Classical Heisenberg spins on the three-layer fcc(111) film, with J₁, J₁′, J₁″ and J₃

The infinite three-layer fcc(111) film consists of the integer points (x, y, z) with x − y ≡ z mod 3 and z = 0, 2 (type A) or 1 (type B), with metric R² = x² + xy + y² + 2z². Each site has a classical unit vector S in three dimensions, and H = Σ J Sᵢ·Sⱼ, counting each pair once, with couplings labelled by symmetry class.

class | R² | example | pairs per site
1 | 3 | (0,0,0) to (1,1,0), A–A | 2
1′ | 3 | (0,0,0) to (1,0,1), A–B | 2
1″ | 3 | (1,0,1) to (0,2,1), B–B | 1
3 | 9 | (0,0,0) to (2,1,1), A–B | 4

Bound the ground-state energy per site, E₀, for (J₁, J₁′, J₁″, J₃) = (8, 6, −5, 3), (−3, 2, 3, 1), (8, −7, 9, 9) and (5, 1, 3, 1).

Decimal bounds are rounded outwards (lower ones down, upper ones up). Gaps come from the printed bounds.

The Luttinger–Tisza method relaxes |S| = 1 on every site to ⟨|S|²⟩ = 1 on average. The energy is then a quadratic form in Fourier modes, so E₀ ≥ min λ(k), where λ is the lowest eigenvalue of Λ = ½ Σ J e^(ik·r), summed over the separations r from one sublattice to another. Here k·r = ux + vy, and the sublattices are those of (0,0,0), (0,1,2) and (1,0,1). The nonzero upper entries are
Λ₁₁ = Λ₂₂ = J₁(cos(2u−v) + cos(u+v) + cos(u−2v))
Λ₁₃ = (1/2)J₁′(e^(iu) + e^(−iv) + e^(i(−u+v))) + (1/2)J₃(e^(i(3u−v)) + e^(i(2u+v)) + e^(i(u−3v)) + e^(i(−u−2v)) + e^(i(−2u+3v)) + e^(i(−3u+2v)))
Λ₂₃ = (1/2)J₁′(e^(i(u−v)) + e^(iv) + e^(−iu)) + (1/2)J₃(e^(i(3u−2v)) + e^(i(2u−3v)) + e^(i(u+2v)) + e^(i(−u+3v)) + e^(i(−2u−v)) + e^(i(−3u+v)))
Λ₃₃ = J₁″(cos(2u−v) + cos(u+v) + cos(u−2v))

Symmetric points of the zone, with some exact eigenvalues, are:
k₁ = (0°, 0°): 3J₁, and two more
k₂ = (120°, 0°): −3J₁″/2, −3J₁/2 (×2)
k₃ = (120°, 60°): −J₁, and two more

For (8, 6, −5, 3), in terms of each class's mean C = ⟨Sᵢ·Sⱼ⟩, the energy per site is E = 16C₁ + 12C₁′ − 5C₁″ + 12C₃ ≥ −45. A squared sum of the spins a, b, c, … of a cluster is never negative, and averaging it over the cluster's symmetry images constrains these means. Brackets give the classes of its pairs. Elaborate squares can do better than simple ones, but are listed only where they match the best bound from λ.
On the tetrahedron a (0,0,0), b (1,1,0), c (−1,2,0), d (0,−1,1) [ab, ac, bc in class 1; ad in 1′; bd, cd in 3], ⟨|a + b + c + d|²⟩ = 4 + 6C₁ + 2C₁′ + 4C₃, so L₁ = 2 + 3C₁ + C₁′ + 2C₃ ≥ 0.
On the regular tetrahedron a (2,−1,0), b (0,0,0), c (1,1,0), d (1,0,1) [ab, ac, bc in 1; ad, bd, cd in 1′], ⟨|a + b + c + d|²⟩ = 4 + 6C₁ + 6C₁′, so L₂ = 2 + 3C₁ + 3C₁′ ≥ 0.
On the sites of L₁, L₃ = ⟨|a + b + c + 2d|²⟩ = 7 + 6C₁ + 4C₁′ + 8C₃ ≥ 0. So E + 59/3 = (2/3)L₁ + 2L₂ + (4/3)L₃ + 5(1 − C₁″) ≥ 0.
In floating point, λ = −27.5663, −12, −12.1888 at the symmetric points. The least found is −27.5663, at k₁. That is weaker than the bound so far. The eigenvector at (0°, 0°) would need |S|² = (0.294, 0.294, 2.412) on the sublattices.
Lyons and Kaplan fix ⟨|S|²⟩ on each type of site, so a shift of Λ’s diagonal that sums to zero costs unit spins nothing. Adding −7 on A and 14 on B lifts the least λ to −19, at k₁ and k₂. A grid of N steps along each reciprocal period misses at most B(2π/N)²/8, where B sums bounds on Λ's second derivatives in those phases. With B = 84, the grid N = 8192 (refined only where needed, in interval arithmetic) has the least λ = −19, and so proves E₀ ≥ −19.0001.
Collinear spins at azimuth k·r + φ on the site at r (one φ for each sublattice), with k = (0°, 0°), φ = (0°, 0°, 180°), all at polar angle 90° (as whenever none is given), have C = (1, −1, 1, −1) and E = −13. Noncoplanar spins with k = (120°, 0°), φ = (0°, 180°, 180°) and polar angles (60°, 60°, 180°) have C = (−1/8, −1/2, 1, −1/2) and E = −19. So −19.0001 ≤ E₀ ≤ −19. Relative to the size of the upper bound, the gaps were 137% (bonds), 3.5% (squares) and 0.00053% (Lyons–Kaplan, all from the grid and rounding).

For (−3, 2, 3, 1), E = −6C₁ + 4C₁′ + 3C₁″ + 4C₃ ≥ −17.
On the regular tetrahedron a (0,0,0), b (0,−1,1), c (1,0,1), d (−1,1,1) [ab, ac, ad in 1′; bc, bd, cd in 1″], L₄ = ⟨|2a + b + c + d|²⟩ = 7 + 12C₁′ + 6C₁″ ≥ 0.
On (−2,1,0), (1,0,1), (0,2,1) [bc in 1″; ab, ac in 3], ⟨|2a + b + c|²⟩ = 6 + 2C₁″ + 8C₃, so L₅ = 3 + C₁″ + 4C₃ ≥ 0. So E + 34/3 = (1/3)L₄ + L₅ + 6(1 − C₁) ≥ 0.
Here λ = −12.3693, −9/2, −4.1231 at the symmetric points. The least found is −12.3693, at k₁. That is weaker than the bound so far. The eigenvector at (0°, 0°) would need |S|² = (1.2957, 1.2957, 0.4086) on the sublattices.
Adding 59/18 on A and −59/9 on B lifts the least λ to −11.0556, at k₁ and k₂. With B = 100/3, the grid N = 8192 has the least λ = −11.05556, and so proves E₀ ≥ −11.0556.
Collinear spins with k = (0°, 0°), φ = (0°, 0°, 180°) have C = (1, −1, 1, −1) and E = −11. Noncoplanar spins with k = (0°, −120°), φ = (0°, 0°, 180°) and polar angles (180°, 180°, 27.3°) have C = (1, −0.88862, 0.68446, −0.88862) and E ≤ −11.0555. So −11.0556 ≤ E₀ ≤ −11.0555. The gaps were 54% (bonds), 2.5% (squares) and 0.00090% (Lyons–Kaplan, all from the grid and rounding).

For (8, −7, 9, 9), E = 16C₁ − 14C₁′ + 9C₁″ + 36C₃ ≥ −75.
On (0,0,0), (−1,2,0), (2,1,1) [ab in 1; ac, bc in 3], L₆ = ⟨|a + b + c|²⟩ = 3 + 2C₁ + 4C₃ ≥ 0.
On the sites of L₂, ⟨|a + b + c − d|²⟩ = 4 + 6C₁ − 6C₁′, so L₇ = 2 + 3C₁ − 3C₁′ ≥ 0.
On the sites of L₅, L₈ = ⟨|a + b + c|²⟩ = 3 + 2C₁″ + 4C₃ ≥ 0.
On the tetrahedron a (0,0,0), b (3,−1,1), c (1,0,1), d (2,1,1) [ac in 1′; bc, bd, cd in 1″; ab, ad in 3], L₉ = ⟨|2a + b − c + d|²⟩ = 7 − 4C₁′ − 2C₁″ + 8C₃ ≥ 0. So E + 211/6 = (12/5)L₆ + (56/15)L₇ + (26/5)L₈ + (7/10)L₉ ≥ 0.
Here λ = 2.1173, −27/2, −16.2942 at the symmetric points. The least found is −28.9408, at k = (88.5°, 44.2°). With B = 640/3, the grids N = 8, 64, 8192 have the least λ = −28.8906, −28.9171, −28.9408, and so prove E₀ ≥ −45.4, −29.18, −28.9409, in 0.1 s. The eigenvector there would need |S|² = (0.745, 0.745, 1.510) on the sublattices.
Adding −621/100 on A and 621/50 on B lifts the least λ to −27.4008, at k = (44.4°, −44.4°). With B = 640/3, the grid N = 8192 has the least λ = −27.4008, and so proves E₀ ≥ −27.4009, in 0.1 s.
Coplanar spins with k = (44.4°, −44.4°), φ = (0°, 76.5°, 38.2°) have C = (−0.12303, 0.29709, −0.12303, −0.56016) and E ≤ −27.4007. So −27.4009 ≤ E₀ ≤ −27.4007. The gaps were 174% (bonds), 28% (squares), 5.6% (Luttinger–Tisza) and 0.00073% (Lyons–Kaplan, all from the grid and rounding).

For (5, 1, 3, 1), E = 10C₁ + 2C₁′ + 3C₁″ + 4C₃ ≥ −19.
On (2,−1,0), (0,0,0), (1,1,0) [all pairs in class 1], ⟨|a + b + c|²⟩ = 3 + 6C₁, so L₁₀ = 1 + 2C₁ ≥ 0.
On the sites of L₉, ⟨|a + b + c + d|²⟩ = 4 + 2C₁′ + 6C₁″ + 4C₃, so L₁₁ = 2 + C₁′ + 3C₁″ + 2C₃ ≥ 0. So E + 15/2 = L₁ + (7/2)L₁₀ + L₁₁ ≥ 0.
Here λ = 4.9644, −15/2, −6.3452 at the symmetric points. The least found is −15/2, at k₂.
Adding 9/10 on A and −9/5 on B lifts the least λ to −33/5, at k₂ and k₃. With B = 32, the grid N = 8192 has the least λ = −33/5, and so proves E₀ ≥ −6.6001, in 0.1 s.
Coplanar spins with k = (0°, 120°), φ = (0°, 0°, 180°) have C = (−1/2, 0, −1/2, 0) and E = −13/2. Noncoplanar spins, optimized in the 18-site cell with periods (3,−3,0), (3,3,0) (directions not listed), have C = (−0.44000176, −0.19999703, −1/3, −0.19999703) and E ≤ −6.5999. So −6.6001 ≤ E₀ ≤ −6.5999. The gaps were 188% (bonds), 14% (squares) and 0.0030% (Lyons–Kaplan, all from the grid and rounding).